The bottom of a frustrated band on an infinite chain of corner-sharing squares

The operator cᵢ† puts a particle on site i. H is the sum of h over all shifts of the site numbers by multiples of 3. Enclose the lowest one-particle energy E₀ for
  (a) h = (c₁†c₂ − 2c₁†c₃ − c₂†c₄ − c₃†c₄ + h.c.) + c₁†c₁ − c₂†c₂
  (b) h = (−2c₁†c₂ − 2c₁†c₃ − 2c₂†c₄ + c₃†c₄ + h.c.)
  (c) h = (−c₁†c₂ + 2c₁†c₃ − 2c₂†c₄ − 2c₃†c₄ + h.c.) − c₁†c₁ + 2c₃†c₃

Bounds are rounded outwards (lower ones down, upper ones up). Percentages come from the rounded numbers as printed.

(a) For amplitudes that gain a phase z = exp(ik) per cell, H becomes
  [1, 1 − z⁻¹, −2 − z⁻¹]
  [1 − z, −1, 0]
  [−2 − z, 0, 0]
Making every hopping negative can only lower E₀, as replacing ψ by |ψ| shows. The least ratio Hψ/ψ of any positive ψ is then a lower bound (Barta). With all hoppings negative and z = 1, (8, 7, 7) goes to (−27, −23, −24), so E₀ ≥ −24/7 ≥ −3.43.

With the true signs, and x = cos k in [−1, 1], the leading minors of H + 2.6 are
  3.6
  2x + 3.76 ≥ 1.76, least at x = −1
  −1.2x + 1.776 ≥ 0.576, least at x = 1
The last is never negative and the others are positive, so by Sylvester's criterion E₀ ≥ −2.6. But det(H + 2.5) = −x + 0.625 is −0.375 at x = 1, so a level lies below −2.5.

Hence −2.6 ≤ E₀ ≤ −2.5, a gap of 4.0% of the upper bound's depth below the spectrum's mean (at 0). Numerically (uncertified) E₀ ≈ −2.5414, so the lower bound has 59% of the slack.

(b) Now H(z) is
  [0, −2 − 2z⁻¹, −2 + z⁻¹]
  [−2 − 2z, 0, 0]
  [−2 + z, 0, 0]
With all hoppings negative and z = 1, (5, 4, 3) goes to (−25, −20, −15), so E₀ ≥ −5.

With the true signs, the leading minors of H + 4.2 are
  4.2
  −8x + 9.64 ≥ 1.64, least at x = 1
  −16.8x + 19.488 ≥ 2.688, least at x = 1
So E₀ ≥ −4.2. But det(H + 4.1) = −16.4x + 15.621 is −0.779 at x = 1, so a level lies below −4.1.

Hence −4.2 ≤ E₀ ≤ −4.1, a gap of 2.4% of the upper bound's depth below the spectrum's mean (at 0). Numerically E₀ ≈ −4.1231, so the lower bound has 77% of the slack.

(c) Now H(z) is
  [−1, −1 − 2z⁻¹, 2 − 2z⁻¹]
  [−1 − 2z, 0, 0]
  [2 − 2z, 0, 2]
With all hoppings negative and z = 1, (5, 3, 3) goes to (−26, −15, −14), so E₀ ≥ −26/5 = −5.2.

With the true signs, the leading minors of H + 4 are
  3
  −4x + 7 ≥ 3, least at x = 1
  8x + 10 ≥ 2, least at x = −1
So E₀ ≥ −4. But det(H + 3.9) = 7.6x + 6.029 is −1.571 at x = −1, so a level lies below −3.9.

Hence −4 ≤ E₀ ≤ −3.9, a gap of 2.4% of the upper bound's depth below the spectrum's mean (at 1/3). Numerically E₀ ≈ −3.9449, so the lower bound has 55% of the slack.